NO¹⁴⁺ at a bond length of 0.15: a moment bootstrap for the energy, and which identities to add

An electron moves around two fixed nuclei on the z axis: A, of charge 8, at z = −0.075, and B, of charge 7, at z = 0.075. Its distances are a from A and b from B. E is the ground-state energy. In atomic units, without the constant Coulomb energy between A and B,
  H = −∇²/2 + V, with V = −8/a − 7/b.
A large variational calculation gives E ≈ −78.6031 (computed), and the continuum starts at 0. The task is to prove a lower bound without a basis set.

The configurations are |a − b| ≤ 0.15 ≤ a + b. Let c = (a² + b² − 0.0225)/(2ab), the cosine of the angle between the directions to A and B. The lowest state is unique and has no nodes, so it is a function of a and b. With Δ = ∇²,
  |∇a|² = 1, |∇b|² = 1, ∇a·∇b = c, Δa = 2/a, Δb = 2/b.

Let ψ be the lowest state, ⟨X⟩ the mean of X with weight |ψ|², and g = ∇ ln ψ. For any function f, ⟨f(H − E)⟩ = 0, which after integrating by parts reads
  ⟨f|g|²/2 + f(V − E) − Δf/4⟩ = 0.
For any vector field Y, integrating by parts gives
  ⟨Y·g + div Y/2⟩ = 0,
where div(h∇v) = ∇h·∇v + hΔv. Here Y and ∇f must stay bounded near the charges, have no jumps, and grow at most like a power, so that no boundary term is left. The bootstrap keeps a few of these identities, forgets that they come from a wave function, and allows any probability distribution of the configuration and of g that satisfies them. The bound is the lowest energy of any allowed distribution. An identity that this distribution already satisfies can't improve it alone. One that it violates may not either, if other distributions tie with it. To prove a bound, add the identities with multipliers, so that f and Y become sums. Completing the square in g gives
  ⟨f(V − E) − Δf/4 + div Y/2 − |Y|²/(2f)⟩ ≤ 0, provided that f ≥ 0.
So if the function in these brackets is nowhere negative with E₀ in place of E, then (E − E₀)⟨f⟩ ≥ 0, and E ≥ E₀. “Proved” means that this was verified rigorously for all configurations by Bernstein subdivision. Proved bounds are rounded down, and the gaps and their percentages come from the bounds and E as printed. Limits are for ε → 0⁺, and a vanishing probability can still add to a mean that is large there. The distributions are rounded, so they meet even the kept identities only to within about 3% of their terms.

Each round scans a list of 28 simple identities for single additions, taking each f with its matching Y. It also looks for groups, by adding all the identities up to some degree and, if they gain, dropping the least useful in turn. It sets aside additions that gain too little, are numerically doubtful, or would bring more than 6 new identities or 17 in all. Of the rest it keeps the one with the largest estimate of ln(old gap/new gap)/(n + 1), even if another has a better bound. Here n is the number of identities added, and the gap is to the computed E. Any other additions shown are picked afterwards, and only if their bounds are worse and don't nearly tie. The tests on the distributions also come afterwards, and play no part in the choice.

Start with (1), (2) and (3):
  (1) f = 1: ⟨|g|²⟩/2 − 8⟨1/a⟩ − 7⟨1/b⟩ − E = 0.
  (2) Y = ∇a: ⟨∇a·g⟩ + ⟨1/a⟩ = 0.
  (3) Y = ∇b: ⟨∇b·g⟩ + ⟨1/b⟩ = 0.
With f = 1 and Y = 8∇a + 7∇b, E ≥ −113 is proved, which leaves a gap of 34 to the computed E.
The allowed distribution with the lowest energy is about this one (computed), which no wave function has:
  probability 1 at a = 0.2, b = 0.35 (on the axis, on the side of A), with g = −8∇a − 7∇b
  probability 12ε at a = 0.15 + ε, b = ε (at B), with g = −8∇a − 7∇b
  probability 10ε at a = ε, b = 0.15 + ε (at A), with g = −8∇a − 7∇b

Round 1. Some of the candidate identities, tested on this distribution with E = −113:
  (4) f = a: ⟨a|g|²⟩/2 − ⟨1/a⟩/2 − 8 − 7⟨a/b⟩ − E⟨a⟩ = 0.
    Here the left side is 22.5 − 7.5 − 8.0 − 16.6 + 22.6 ≈ 13.0.
  (5) Y = a∇a: ⟨a∇a·g⟩ + 3/2 = 0.
    Here the left side is −3.00 + 1.50 ≈ −1.50.
  (6) Y = a∇b: ⟨a∇b·g⟩ + ⟨a/b⟩ + ⟨c⟩/2 = 0.
    Here the left side is −3.00 + 2.37 + 0.50 ≈ −0.13.
  (7) f = b: ⟨b|g|²⟩/2 − ⟨1/b⟩/2 − 7 − 8⟨b/a⟩ − E⟨b⟩ = 0.
    Here the left side is 39.4 − 7.4 − 7.0 − 26.0 + 39.6 ≈ 38.6.
  (8) Y = b∇a: ⟨b∇a·g⟩ + ⟨b/a⟩ + ⟨c⟩/2 = 0.
    Here the left side is −5.25 + 3.25 + 0.50 ≈ −1.50.
  (9) Y = b∇b: ⟨b∇b·g⟩ + 3/2 = 0.
    Here the left side is −5.25 + 1.50 ≈ −3.75.
  (10) f = a²: ⟨a²|g|²⟩/2 − 3/2 − 7⟨a²/b⟩ − 8⟨a⟩ − E⟨a²⟩ = 0.
    Here the left side is 4.50 − 1.50 − 2.69 − 1.60 + 4.52 ≈ 3.23.
  (11) Y = a²∇a: ⟨a²∇a·g⟩ + 2⟨a⟩ = 0.
    Here the left side is −0.600 + 0.400 ≈ −0.200.
  (12) Y = a²∇b: ⟨a²∇b·g⟩ + ⟨a²/b⟩ + ⟨ac⟩ = 0.
    Here the left side is −0.600 + 0.384 + 0.200 ≈ −0.016.
  (13) f = ab: ⟨ab|g|²⟩/2 − ⟨a/b⟩/2 − ⟨b/a⟩/2 − 7⟨a⟩ − 8⟨b⟩ − ⟨c⟩/2 − E⟨ab⟩ = 0.
    Here the left side is 7.88 − 1.19 − 1.63 − 1.40 − 2.80 − 0.50 + 7.91 ≈ 8.27.
  (14) Y = ab∇a: ⟨ab∇a·g⟩ + 3⟨b⟩/2 + ⟨ac⟩/2 = 0.
    Here the left side is −1.05 + 0.53 + 0.10 ≈ −0.42.
  (15) Y = ab∇b: ⟨ab∇b·g⟩ + 3⟨a⟩/2 + ⟨bc⟩/2 = 0.
    Here the left side is −1.05 + 0.30 + 0.18 ≈ −0.57.
Adding identities to those kept so far would give (computed):
  (4), (5) and (6): E ≥ −90
  (10), (11) and (12): E ≥ −93
  (5), (7), (8) and (9): E ≥ −81
  (13), (14) and (15): no gain (meaning under about 1% of what is left to gain)
Keep (5), (7), (8) and (9). Leaving one of them out would give, for example (computed):
  (7), (8) and (9) alone: E ≥ −89
  (5), (7) and (8) alone: E ≥ −84
With f = 1 + 0.75b and Y = (3.51 − 8.7a + 36b)∇a + (8.4 − 18b)∇b, E ≥ −81 is proved, which leaves a gap of 2.4.
The allowed distribution with the lowest energy is about this one (computed), which no wave function has:
  probability 0.575 at a = 0.168, b = 0.083 (on the side of B), with g = −4.74∇a − 6.5∇b
  probability 0.36 at a = 0.104, b = 0.188 (on the side of A), with g = −8.21∇a − 4.4∇b
  probability 0.055 at a = 0.5, b = 0.65 (on the axis, on the side of A), with g = −15.2∇a + 2.2∇b
  probability 0.01 at a = 0.005, b = 0.145 (between A and B, on the side of A), with g = −7.83∇a − 5.22∇b

Round 2. Some of the candidate identities, tested on this distribution with E = −81:
  (13) as above.
    Here the left side is 2.34 − 0.70 − 0.65 − 1.13 − 1.22 − 0.26 + 2.67 ≈ 1.05.
  (14) as above.
    Here the left side is −0.370 + 0.229 + 0.047 ≈ −0.094.
  (15) as above.
    Here the left side is −0.368 + 0.242 + 0.048 ≈ −0.078.
  (10) as above.
    Here the left side is 2.17 − 1.50 − 1.66 − 1.29 + 2.74 ≈ 0.46.
  (6) as above.
    Here the left side is −1.54 + 1.41 + 0.26 ≈ 0.13.
  (11) as above.
    Here the left side is −0.346 + 0.323 ≈ −0.023.
  (12) as above.
    Here the left side is −0.356 + 0.237 + 0.094 ≈ −0.025.
  (16) f = b²: ⟨b²|g|²⟩/2 − 3/2 − 8⟨b²/a⟩ − 7⟨b⟩ − E⟨b²⟩ = 0.
    Here the left side is 2.98 − 1.50 − 1.88 − 1.07 + 3.25 ≈ 1.78.
  (17) Y = b²∇a: ⟨b²∇a·g⟩ + ⟨b²/a⟩ + ⟨bc⟩ = 0.
    Here the left side is −0.471 + 0.234 + 0.097 ≈ −0.140.
  (18) Y = b²∇b: ⟨b²∇b·g⟩ + 2⟨b⟩ = 0.
    Here the left side is −0.455 + 0.305 ≈ −0.150.
Adding identities to those kept so far would give (computed):
  (13), (14) and (15): E ≥ −80.64
  (10), (11) and (12): E ≥ −80.62
  (16), (17) and (18): E ≥ −80.42
  (6) and (10): E ≥ −79.35
Keep (6) and (10). Leaving one of them out would give, for example (computed):
  (10) alone: no gain
  (6) alone: E ≥ −80.54
With f = 1 + 0.55b + 0.9a² and Y = (6.957 − 13.6a + 14b)∇a + (4.21 + 22a − 8b)∇b, E ≥ −79.37 is proved, which leaves a gap of 0.77.
The allowed distribution with the lowest energy is about this one (computed), which no wave function has:
  probability 0.46 at a = 0.069, b = 0.152 (on the side of A), with g = −7.49∇a − 4.15∇b
  probability 0.24 at a = 0.158, b = 0.059 (on the side of B), with g = −5.34∇a − 6.84∇b
  probability 0.17 at a = 0.267, b = 0.148 (on the side of B), with g = −4.71∇a − 7.77∇b
  probability 0.13 at a = 0.25, b = 0.4 (on the axis, on the side of A), with g = −7.17∇a − 5.1∇b

Round 3. Some of the candidate identities, tested on this distribution with E = −79.37:
  (11) as above.
    Here the left side is −0.305 + 0.295 ≈ −0.010.
  (4) as above.
    Here the left side is 9.1 − 4.7 − 8.0 − 8.7 + 11.7 ≈ −0.6.
  (14) as above.
    Here the left side is −0.296 + 0.242 + 0.047 ≈ −0.007.
  (17) as above.
    Here the left side is −0.396 + 0.256 + 0.097 ≈ −0.043.
Adding identities to those kept so far would give (computed):
  (11): E ≥ −79.30
  (4): E ≥ −79.26
  (14): E ≥ −79.32
  (17): E ≥ −79.15
Keep (17). With f = 1 + 0.566b + 0.7a² and Y = (5.93 − 11.5a + 21b − 8b²)∇a + (5.042 + 17a − 10b)∇b, E ≥ −79.18 is proved, which leaves a gap of 0.58.
The allowed distribution with the lowest energy is left out, because once rounded it would make an addition that gains look useless.

Round 4. Adding identities to those kept so far would give (computed):
  (16) and (18): E ≥ −79.14
  (11), (13), (15), (16) and (18): E ≥ −78.91
  (15): E ≥ −79.14
  (4): E ≥ −79.12
  (14): E ≥ −79.13
Keep (11), (13), (15), (16) and (18). Leaving one of them out would give, for example (computed):
  (13), (15), (16) and (18) alone: E ≥ −79.01
  (11), (13), (16) and (18) alone: E ≥ −79.03
With f = 1 − 0.413b + 2.3a² − 4ab + 3.4b² and Y = (6.66 − 13.7a + 5b + 14a² + 24b²)∇a + (3.864 + 20a − 5.7b − 50ab + 15b²)∇b, E ≥ −78.93 is proved, which leaves a gap of 0.33.
The allowed distribution with the lowest energy is about this one (computed), which no wave function has:
  probability 0.309 at a = 0.069, b = 0.139 (on the side of A), with g = −7.08∇a − 4.35∇b
  probability 0.23 at a = 0.151, b = 0.057 (on the side of B), with g = −5.24∇a − 6.14∇b
  probability 0.22 at a = 0.225, b = 0.287 (on the side of A), with g = −7.55∇a − 4.64∇b
  probability 0.17 at a = 0.265, b = 0.168 (on the side of B), with g = −5.48∇a − 6.34∇b
  probability 0.071 at a = 0.05, b = 0.2 (on the axis, on the side of A), with g = −7.82∇a − 3.75∇b

Round 5. Some of the candidate identities, tested on this distribution with E = −78.93:
  (12) as above.
    Here the left side is −0.302 + 0.213 + 0.093 ≈ 0.004.
  (4) as above.
    Here the left side is 8.7 − 4.5 − 8.0 − 8.5 + 12.2 ≈ −0.1.
  (19) f = ab²: ⟨ab²|g|²⟩/2 − 3⟨a⟩/2 − ⟨b²/a⟩/2 − 7⟨ab⟩ − 8⟨b²⟩ − ⟨bc⟩ − E⟨ab²⟩ = 0.
    Here the left side is 0.394 − 0.231 − 0.123 − 0.192 − 0.260 − 0.099 + 0.475 ≈ −0.036.
  (20) Y = ab²∇a: ⟨ab²∇a·g⟩ + 3⟨b²⟩/2 + ⟨abc⟩ = 0.
    Here the left side is −0.0663 + 0.0487 + 0.0200 ≈ 0.0024.
  (21) Y = ab²∇b: ⟨ab²∇b·g⟩ + 2⟨ab⟩ + ⟨b²c⟩/2 = 0.
    Here the left side is −0.0637 + 0.0549 + 0.0115 ≈ 0.0027.
  (22) f = b³: ⟨b³|g|²⟩/2 − 3⟨b⟩ − 8⟨b³/a⟩ − 7⟨b²⟩ − E⟨b³⟩ = 0.
    Here the left side is 0.483 − 0.486 − 0.399 − 0.227 + 0.588 ≈ −0.041.
  (23) Y = b³∇a: ⟨b³∇a·g⟩ + ⟨b³/a⟩ + 3⟨b²c⟩/2 = 0.
    Here the left side is −0.0817 + 0.0498 + 0.0346 ≈ 0.0027.
  (24) Y = b³∇b: ⟨b³∇b·g⟩ + 5⟨b²⟩/2 = 0.
    Here the left side is −0.0776 + 0.0812 ≈ 0.0036.
  (14) as above.
    Here the left side is −0.289 + 0.243 + 0.047 ≈ 0.001.
Adding identities to those kept so far would give (computed):
  (12): E ≥ −78.91
  (4): E ≥ −78.91
  (19), (20) and (21): E ≥ −78.91
  (22), (23) and (24): E ≥ −78.89
  (14): E ≥ −78.89
  (12) and (14): E ≥ −78.86
Keep (12) and (14). With f = 1 + 0.013b + 2.8a² − 5ab + 3b² and Y = (5.89 − 8a + 13b + 10a² − 30ab + 17b²)∇a + (4.752 + 12.8a − 7.63b + 20a² − 40ab + 15b²)∇b, E ≥ −78.87 is proved, which leaves a gap of 0.27.

With 17 identities, the gap is 0.78% of the first one, and 0.34% of the binding energy.